Hydrogen in a hard sphere with an electric field

In atomic units and without spin, H = ½p² − 1/r + 2z in the continuum ball r < 2, with ψ = 0 at its wall. Enclose E, the lowest level with L_z = 0. Levels are counted within that sector.

Bounds are rounded outwards (lower ones and floors down, upper ones up). Gaps come from the printed numbers.

Split off U = 2z, which is at least −4 in the ball. The rest separates, and local energies bound its first levels:
level | orbital | at least | with U = −4
1 | 1s | −0.126 | −4.126
2 | 2p | 1.576 | −2.424
3 | 3d | 3.327 | −0.673
4 | 2s | 3.327 | −0.673
5 | 4f | 5.342 | 1.342

Try f = (2 − r)Y(0, 0), where Y(ℓ, m) are normalized spherical harmonics with Condon–Shortley signs.
  zY(0, 0) = r[(√3/3)Y(1, 0)], and ⟨r⟩ = 1.
With ⟨½p²⟩ = 5/4 and ⟨1/r⟩ = 5/4, E ≤ 1.25 − 1.25 ≤ 0.000, and the variance is 2.149. Temple's bound E ≥ ⟨H⟩ − variance/(ρ − ⟨H⟩) needs a floor ρ under level 2 but above ⟨H⟩, and −2.424 is too low.

To raise it, replace U by sU − 4(1 − s), so that every level rises with s. A floor ρ for one level then stays valid at larger s. There, each negative root of (H − ρ)v = μ(H − ρ)²v in a basis gives a floor ρ + 1/μ for one of the levels below (Lehmann). With 105 polynomials, and each s chosen beforehand from their Ritz values:
s | floor used | new floors, from level 1 | seconds, given the matrices
0.45 | 1.342 for level 5 | −2.463, −0.731, 1.040, 1.187 | 0.006
0.95 | 1.040 for level 3 | −0.923, 0.977 | 0.006
With ρ = 0.977 as the floor for level 2, the single function f gives E ≥ 0.0000 − 2.149/0.977 ≥ −2.2. Four orthogonal functions, each normalized, do better:
function | row of H | row of H² | coefficient
(2 − r)Y(0, 0) | 0, 1.234, 0, 0 | 2.149, 2.700, 1.972, 1.646 | 15
r(2 − r)Y(1, 0) | 1.234, 1.750, 0.968, 1.333 | 2.700, 9.250, 16.770, 8.000 | −8
r(2 − r)(r − 5/4)Y(1, 0) | 0, 0.968, 7.050, 0.620 | 1.972, 16.770, 87.946, 10.328 | 1
r²(2 − r)Y(2, 0) | 0, 1.333, 0.620, 3.750 | 1.646, 8.000, 10.328, 26.917 | 1
That mixture has ⟨H⟩ ≈ −208.936/291 ≈ −0.718, ⟨H²⟩ ≈ 275.264/291 ≈ 0.946 and variance 0.430, so −0.98 ≤ E ≤ −0.71.

Lehmann's lower bound is Temple's for the best mixture. Here it and Ritz's upper bound use polynomials in r, x, y and z that vanish at the wall, and Δ ≈ 1.93 is the distance to level 2.
degree | functions | Lehmann from 0.977 | Ritz | gap/Δ | seconds, given the matrices
1 | 1 | −2.2 | 0.1 | 1.2 | 0.004
2 | 3 | −0.98 | −0.64 | 0.18 | 0.004
3 | 6 | −0.811 | −0.762 | 0.025 | 0.004
4 | 10 | −0.7894 | −0.7818 | 0.0039 | 0.004
5 | 15 | −0.7848 | −0.7836 | 6.2e-4 | 0.004
7 | 28 | −0.7837292 | −0.7837227 | 3.4e-6 | 0.005
9 | 45 | −0.783722971 | −0.783722955 | 8.3e-9 | 0.006
The first floor, −2.424, is below E itself.

The best function has ⟨z⟩ ≈ −0.629 (f has 0), and its largest weights are 0.7095 on Y(0, 0), 0.2605 on Y(1, 0), 0.0284 on Y(2, 0), 0.0015 on Y(3, 0) and 4.4e-5 on Y(4, 0) (uncertified).

Scaling the applied field:
factor | steps in s | level 2's floor before | after | lower | upper
0.1 | 1 | 1.176 | 1.570 | −0.13185 | −0.13184
0.3 | 1 | 0.376 | 1.526 | −0.18650 | −0.18649
0.7 | 2 | −1.224 | 1.338 | −0.45498 | −0.45496
1 | 2 | −2.424 | 0.977 | −0.78373 | −0.78372
1.3 | 4 | −3.624 | 0.706 | −1.20351 | −1.20350